A wire network of five cells at flux 2/5 per square

1 2 ·
3 4 5

Equal digits mark the unit squares of one cell, and thin wires follow the cells' outlines. With f = 2/5 flux quanta per square, bound the lowest eigenvalue λ of (−i d/ds − a)², where a is the vector potential along a wire and junctions are Kirchhoff. In a superconductor, λ sets the Little–Parks shift of Tc.

Bounds are rounded outwards (lower ones down, upper ones up). Percentages come from the printed bounds.

From the picture's lower left corner, the junctions are at A(1, 2), B(0, 1), C(1, 1), D(2, 1), E(1, 0), F(2, 0). A ring of length P whose flux is δ from an integer costs at least (2πδ/P)². Share out each wire's kinetic energy among rings:

cells enclosed | wires | P | flux | level | share | share×level ≥
1 | AB AC BC | 4 | 2/5 | π²/25 | 1/2 | 0.197
2 | AC AD CD | 4 | 2/5 | π²/25 | 1/2 | 0.197
3 | BC BE CE | 4 | 2/5 | π²/25 | 1/2 | 0.197
4 | CD CE DF EF | 4 | 2/5 | π²/25 | 1/2 | 0.197
5 | DF DF′ | 4 | 2/5 | π²/25 | 1/2 | 0.197

No wire's shares may exceed 1 in all, and each wire collects share×level from every ring through it. The phase θ is for later.

wire | cells beside it | ℓ | θ = 2πf∫x dy | share used | cost per probability
AB | 1 | 2 | 0 | 1/2 | 0.197
AC | 1, 2 | 1 | −4π/5 | 1 | 0.197 + 0.197 = 0.394
AD | 2 | 2 | −8π/5 | 1/2 | 0.197
BC | 1, 3 | 1 | 0 | 1 | 0.197 + 0.197 = 0.394
BE | 3 | 2 | 0 | 1/2 | 0.197
CD | 2, 4 | 1 | 0 | 1 | 0.197 + 0.197 = 0.394
CE | 3, 4 | 1 | −4π/5 | 1 | 0.197 + 0.197 = 0.394
DF | 4, 5 | 1 | −8π/5 | 1 | 0.197 + 0.197 = 0.394
DF′ | 5 | 3 | −12π/5 | 1/2 | 0.197
EF | 4 | 1 | 0 | 1/2 | 0.197

The cheapest wire bounds the whole, so λ ≥ 0.197, set by AB, AD, BE, DF′ and EF. From above, London's trial state has constant modulus. If its phase winds (1, 0, 0, 1, 0) times around the cells, its loop currents 2πj obey Kirchhoff's equations, with lengths as resistances and winding − flux as the source:

4j₁ − j₂ − j₃ = 1 − 2/5
−j₁ + 4j₂ − j₄ = −2/5
−j₁ + 4j₃ − j₄ = −2/5
−j₂ − j₃ + 4j₄ − j₅ = 1 − 2/5
−j₄ + 4j₅ = −2/5

Thus j = (116, −35, −35, 100, −64)/890, and Σj×(right side) = 458/2225. Times 4π², over the total length 15, this gives λ ≤ 0.5418. The windings (0, 0, 0, 1, 0) give the next-lowest value, 0.6246.

Solving on each wire gives an exact count. The levels below k² number Σ⌊kℓ/π⌋ plus the negative pivots of the Hermitian matrix with diagonal Σ cot kℓ and off-diagonals −Σexp(iθ)/sin kℓ.

Here every kℓ is below π, so only the pivots count.

k | pivots, A to F | count
0.6583 | 1.81, 1.22, 2.82, 1.34, 1.48, 0.00020 | 0
0.6584 | 1.81, 1.22, 2.82, 1.34, 1.48, −0.0025 | 1

The count gives 0.43335 ≤ λ ≤ 0.43350. The rings reach 45% of that upper bound, and London's exceeds it by 25%.

The three methods at this and other fields:

flux f | rings' bound, best shares | λ | London's bound | windings
1/20 | 0.0104 | 0.0171 to 0.0172 | 0.0172 | (0, 0, 0, 0, 0)
1/10 | 0.0419 | 0.0677 to 0.0678 | 0.0687 | (0, 0, 0, 0, 0)
1/5 | 0.124 | 0.256 to 0.257 | 0.275 | (0, 0, 0, 0, 0)
3/10 | 0.160 | 0.373 to 0.374 | 0.470 | (0, 0, 0, 1, 0)
2/5 | 0.197 | 0.43335 to 0.43350 | 0.542 | (1, 0, 0, 1, 0)
1/2 | 0.357 | 0.438 to 0.439 | 0.562 | (0, 1, 1, 0, 1)